Glauber dynamics of a lattice gas on the honeycomb bilayer

Every site of the honeycomb bilayer (each site has 3 in-plane bonds and 1 interlayer bond) has a particle (●) or none (○). A configuration's weight has a factor 1/3 per in-plane bond with both ends occupied and 3/2 per interlayer bond with both ends occupied. At rate 1 each site is redrawn given the rest. Bound the generator's least nonzero decay rate Δ, for all large periodic systems whose sides are multiples of 6 cells.

All bounds and ranges are rounded outwards (lower limits down, upper ones up). The percentage width comes from the printed bounds.

Dobrushin's bound. A one-site difference between two coupled copies heals at rate 1. It spreads to a neighbour no faster than its influence, the total variation by which it changes that neighbour's law. So Δ ≥ 1 − Σ influence. Throughout, outside neighbours are treated as independent, even if shared or adjacent, which only adds cases. A site's law, as one neighbour (the partner) changes, with one row for each value of its odds:
other neighbours | odds ●:○ without the partner | P(●) if the partner is ●, ○ | influence
in-plane bond:
in-plane ●●, interlayer ● | 1:6 | 1/19, 1/7 | 12/133
in-plane ●●, interlayer ○ | 1:9 | 1/28, 1/10 | 9/140
in-plane ●○, interlayer ● | 1:2 | 1/7, 1/3 | 4/21
in-plane ●○, interlayer ○ | 1:3 | 1/10, 1/4 | 3/20
in-plane ○○, interlayer ● | 3:2 | 1/3, 3/5 | 4/15
in-plane ○○, interlayer ○ | 1:1 | 1/4, 1/2 | 1/4
interlayer bond:
in-plane ●●● | 1:27 | 1/19, 1/28 | 9/532
in-plane ●●○ | 1:9 | 1/7, 1/10 | 3/70
in-plane ●○○ | 1:3 | 1/3, 1/4 | 1/12
in-plane ○○○ | 1:1 | 3/5, 1/2 | 1/10
Here 1 − (3·4/15 + 1·0.1) gives Δ ≥ 1/10.

Pairs. Minus the generator is a sum H of projectors hₓ = 1 − (conditional average over site x), which commute unless adjacent, so H² ≥ H + Σ{h,h′} over bonds. Also {h,h′} ≥ −c(h + h′), with c the two sites' maximal correlation given the rest. The largest distinct values:
bond | their odds without each other | joint weights | c²
in-plane | 3:2, 3:2 | [[3,6], [6,4]] | 24²/(9·10·9·10) = 16/225
interlayer | 1:1, 1:1 | [[3,2], [2,2]] | 2²/(5·4·5·4) = 1/100
So the largest c on each bond equals the largest influence, and this gains nothing on Dobrushin.

The coefficient of h may depend on the other sites, which h leaves alone. An exact check shows {h,h′} + ah + a′h′ ≥ 0 with these a, listed by the site's odds without its partner, for partner ●, ○:
in-plane bond: 1:6 → 0.26, 0.08; 1:9 → 0.2, 0.06; 3:2 → 0.34, 0.22; 1:2 → 0.32, 0.17; 1:3 → 0.3, 0.14; 1:1 → 0.36, 0.2
interlayer bond: 1:27 → −0.05, 0.14; 1:9 → 0.02, 0.07; 1:3 → 0.06, 0.1; 1:1 → 0.08, 0.13
Over its bonds, a site's a add up, for example, to 3·0.26 − 0.05 = 0.73 amid in-plane ●●●, interlayer ●; 0.08 + 2·0.32 + 0.02 = 0.74 amid in-plane ●●○, interlayer ●; 0.06 + 2·0.3 + 0.07 = 0.73 amid in-plane ●●○, interlayer ○; 0.34 + 2·0.17 + 0.06 = 0.74 amid in-plane ●○○, interlayer ●; 2·0.14 + 0.36 + 0.1 = 0.74 amid in-plane ●○○, interlayer ○; 3·0.22 + 0.08 = 0.74 amid in-plane ○○○, interlayer ●; 3·0.2 + 0.13 = 0.73 amid in-plane ○○○, interlayer ○. The largest possible sum is 0.74, so Δ ≥ 0.26.

Clusters. A semidefinite program shares the products in H² among the bonds and the connected sets of k sites, so that each set's Σb{h,h′} + Σah is ≥ 0 for every boundary. Then Δ ≥ 1 − Σa, summed over the sets that contain a site.
k | shapes | boundary cases | Δ ≥ (each a constant) | Δ ≥ (each a depends on the neighbours) | unknowns in the latter | seconds
2 | 2 | 31 | 0.0999 | 0.283 | 20 | 0.03
3 | 2 | 187 | 0.162 | 0.299 | 81 | 0.3
4 | 6 | 1097 | 0.239 | 0.316 | 207 | 10
Without the positive products of non-neighbours, k = 4 gives 0.299.

Upper bound. Δ ≤ ⟨H²⟩/⟨H⟩ for any test function. Take Σεₓuₓ, with u = 1, 0 on ●, ○ and ε changing sign across in-plane bonds only. With dₓ = hₓuₓ, the ratio is 1 + 2Σ_bonds Re(ε*ε′)⟨dd′⟩/Σ_sites |ε|²⟨d²⟩. Each average lies between its extremes over all boundary conditions of a surrounding patch:
patch | ⟨d²⟩ | ⟨dd′⟩ in-plane | ⟨dd′⟩ interlayer | Δ ≤
8 sites (0.01 s) | 0.146 to 0.236 | 0.0227 to 0.0528 | −0.0227 to −0.0094 | 0.672
10 sites (0.02 s) | 0.149 to 0.229 | 0.0246 to 0.0527 | −0.0221 to −0.0096 | 0.636
14 sites (0.04 s) | 0.155 to 0.213 | 0.0271 to 0.05 | −0.0204 to −0.01 | 0.572
20 sites (0.5 s) | 0.156 to 0.204 | 0.0298 to 0.0418 | −0.0173 to −0.0107 | 0.510
Per cell, the last is 1 + (−12·0.0298 − 4·0.0107)/(4·0.204). So 0.316 ≤ Δ ≤ 0.510, a width of 38% of the upper bound.